The vorticity at which a superconducting ring nucleates in a uniform field

The linearized Ginzburg–Landau operator H = (−i∇ − A)² acts on the continuum ring 2/3 < r < 1, with ∂ψ/∂r = 0 at r = 2/3 and ∂ψ/∂r = 0 at r = 1. The field is B = 2, in the hole too, so A_φ = r. Which angular factor e^(imφ) has the lowest level E, and what is E?

Bounds are rounded outwards (lower ones down, upper ones up). Gaps come from the printed numbers.

The enclosed flux is Φ = r² quanta, and sector m has the potential (m − Φ)²/r². Since 4/9 ≤ Φ ≤ 1, any m < 0 or m > 1 has a higher potential everywhere than the nearer of those two, and can't be lowest. Put r = 2/3 + (1/3)x and call the radial function f(x). For f > 0 obeying the boundary conditions, a sector's lowest level lies within the range of Hf/f (Barta). When its numerator and denominator are expanded in x^j(1 − x)^(n − j), with n the larger degree, Hf/f is a weighted mean of the ratios of their coefficients. Numerical solutions suggest separating the sectors at 0.5.

m = 1: Hf = [−(324 + 324x + 81x²)f″ − (162 + 81x)f′ + (25 − 40x + 6x² + 8x³ + x⁴)f]/(36 + 36x + 9x²), with f′(1) = 0 and f′(0) = 0.
  f = 125 + 3x² − 2x³, f′ = 6x − 6x²,
  Hf/f = (1181 − 4028x + 4713x² + 2288x³ + 223x⁴ + 12x⁵ − 13x⁶ − 2x⁷)/(4500 + 4500x + 1233x² + 36x³ − 45x⁴ − 18x⁵).
The ratios are 1181/4500 ≈ 0.26, 4239/36000 ≈ 0.12, 5346/122733 ≈ 0.04, 6768/231201 ≈ 0.03, 17280/259929 ≈ 0.07, 25920/174393 ≈ 0.15, 17496/64638 ≈ 0.27, 4374/10206 ≈ 0.43, all below 0.5.

m = 0: Hf = [−(162 + 81x)f″ − 81f′ + (8 + 12x + 6x² + x³)f]/(18 + 9x).
  f = 130 − 3x² + 2x³, f′ = −6x + 6x²,
  Hf/f = (2012 + 588x − 702x² + 110x³ + 6x⁴ + 9x⁵ + 2x⁶)/(2340 + 1170x − 54x² + 9x³ + 18x⁴).
The ratios are 2012/2340 ≈ 0.86, 12660/15210 ≈ 0.83, 32418/40896 ≈ 0.79, 43422/58293 ≈ 0.74, 32184/46521 ≈ 0.69, 12555/19737 ≈ 0.64, 2025/3483 ≈ 0.58, all above 0.5.

So the ground state has m = 1. Polynomials fitted to flatten Hf/f about the numerical energies, checked exactly, for it and for m = 0, which lies about 0.540 higher:
degree | E ≥ | E ≤ | m = 0 level ≥ | ≤ | E's gap/splitting | seconds
3 | 0.09 | 0.37 | 0.7201 | 0.7235 | 0.52 | 0.01
4 | 0.161 | 0.203 | 0.7203 | 0.7235 | 0.078 | 0.02
6 | 0.18110 | 0.18196 | 0.721915 | 0.721967 | 0.0016 | 0.02
8 | 0.181517 | 0.181533 | 0.72194094 | 0.72194158 | 3.0e-5 | 0.03
11 | 0.181524749 | 0.181524779 | 0.72194126083 | 0.72194126172 | 5.6e-8 | 0.04

The candidate sectors' lowest levels are about 0.722 (m = 0) and 0.182 (m = 1). The commutator bound H ≥ B would claim 2, which is false here: it omits a boundary term.

The lowest sector as B is scaled:
factor | m | lower | upper
0.3 | 0 | 0.0649 | 0.0650
0.55 | 0 | 0.2184 | 0.2185
0.85 | 1 | 0.2809 | 0.2810
1 | 1 | 0.1815 | 0.1816
1.1 | 1 | 0.1333 | 0.1334
So E is lower at factor 1 than at 0.85, although the field is stronger.